Two strictly correlated electrons in a dot of 12 squares

In the continuous plane, the density ρ is constant on unit squares, listed with their lowest corners: A (2,0) 0.15, B (3,0) 0.15, C (1,1) 0.1, D (2,1) 0.2, E (3,1) 0.25, F (0,2) 0.15, G (1,2) 0.25, H (2,2) 0.1, J (3,2) 0.15, K (1,3) 0.25, L (2,3) 0.1, M (3,3) 0.15. Pairs at distance d repel with w = 1/d. V is the least mean repulsion of any plan, a joint distribution of the 2 positions with density ρ.

Bounds on V are rounded outwards (lower ones down, upper ones up). Gaps come from the printed numbers.

With ∫rρ = (4.8, 4.35) and ∫r²ρ ≈ 25.23, the mean d² of a pair is at most about 2(25.23 − 41.96/2) = 8.50, which would need a fixed centre of mass. As w is falling and convex in d², V ≥ 0.342.

A plan on cell centres becomes a continuous one, with the same distances, when all particles slide together across their cells. This one gives V ≤ 0.394:
probability | cells | d² | repulsion, rounded
0.05 | AH | 4 | 0.500
0.1 | AL | 9 | 0.333
0.1 | BG | 8 | 0.354
0.05 | BH | 5 | 0.447
0.1 | CM | 8 | 0.354
0.15 | DK | 5 | 0.447
0.05 | DM | 5 | 0.447
0.15 | EG | 5 | 0.447
0.1 | EK | 8 | 0.354
0.15 | FJ | 9 | 0.333

For a lower bound, take any plan and round each coordinate up or down at random, independently and without bias, to a mesh of spacing h. That adds a variance of h²/6 on average, so if w″ ≤ κ the repulsion rises by at most κh²/6 for each pair and axis, or κh²/3 in all. Lowering 1/d to (3c² − d²)/(2c³) for d < c makes κ = 2/c³. Whatever the plan, each cell's weight goes equally to its corners, giving node occupations m. So for any potential u on the nodes, the rounded plan costs at least the mesh bound, Σmu + min(repulsion − Σu), minimized over all their configurations. For h = 1 and c = 2.8, with an optimal u rounded:
y = 0, x = 2, 3, 4: m = 0.0375, 0.075, 0.0375; u = 0.056, 0.039, 0
y = 1, x = 1, 2, 3, 4: m = 0.025, 0.1125, 0.1875, 0.1; u = 0.093, 0.162, 0.144, 0.068
y = 2, x = 0, 1, 2, 3, 4: m = 0.0375, 0.125, 0.1625, 0.175, 0.1; u = 0.05, 0.156, 0.23, 0.213, 0.107
y = 3, x = 0, 1, 2, 3, 4: m = 0.0375, 0.1625, 0.175, 0.125, 0.075; u = 0.033, 0.139, 0.207, 0.19, 0.09
y = 4, x = 1, 2, 3, 4: m = 0.0625, 0.0875, 0.0625, 0.0375; u = 0.063, 0.102, 0.084, 0.046
Rounded down, Σmu is 0.2764 and the minimum is 0.0693, with particles at (2, 1) and (2, 4).

Finer meshes, with upper bounds from sliding plans across cells of side h (the best of which stands for V in gap/V), give
h | nodes | c | mesh bound | κh²/3, rounded up | V ≥ | V ≤ | gap/V | time
1 | 21 | 2.8 | 0.345 | 0.031 | 0.314 | 0.394 | 22% | 0.02 s
1/2 | 65 | 2.6 | 0.3608 | 0.0095 | 0.3513 | 0.3745 | 6.3% | 0.03 s
1/3 | 133 | 2.6 | 0.3626 | 0.0043 | 0.3583 | 0.3716 | 3.6% | 0.06 s
1/4 | 225 | 2.6 | 0.3633 | 0.0024 | 0.3609 | 0.3704 | 2.6% | 0.1 s
1/6 | 481 | 2.5 | 0.3655 | 0.0012 | 0.3643 | 0.3694 | 1.4% | 0.5 s
1/8 | 833 | 2.5 | 0.3657 | 0.0007 | 0.3650 | 0.3691 | 1.1% | 2 s

Averages over the finest plan (uncertified):
one electron in | its partner's position | distance
A, around (2.5, 0.5) | (2.5, 3.2) | 2.8
B, around (3.5, 0.5) | (1.9, 2.7) | 2.8
C, around (1.5, 1.5) | (3.5, 3.1) | 2.6
D, around (2.5, 1.5) | (2.1, 3.7) | 2.6
E, around (3.5, 1.5) | (1.2, 2.9) | 2.7
F, around (0.5, 2.5) | (3.2, 2.1) | 2.8
G, around (1.5, 2.5) | (3.7, 1.4) | 2.7
H, around (2.5, 2.5) | (2.3, 0.9) | 2.7
J, around (3.5, 2.5) | (1.0, 2.0) | 2.7
K, around (1.5, 3.5) | (3.0, 1.2) | 2.8
L, around (2.5, 3.5) | (2.5, 0.7) | 2.8
M, around (3.5, 3.5) | (1.9, 1.5) | 2.6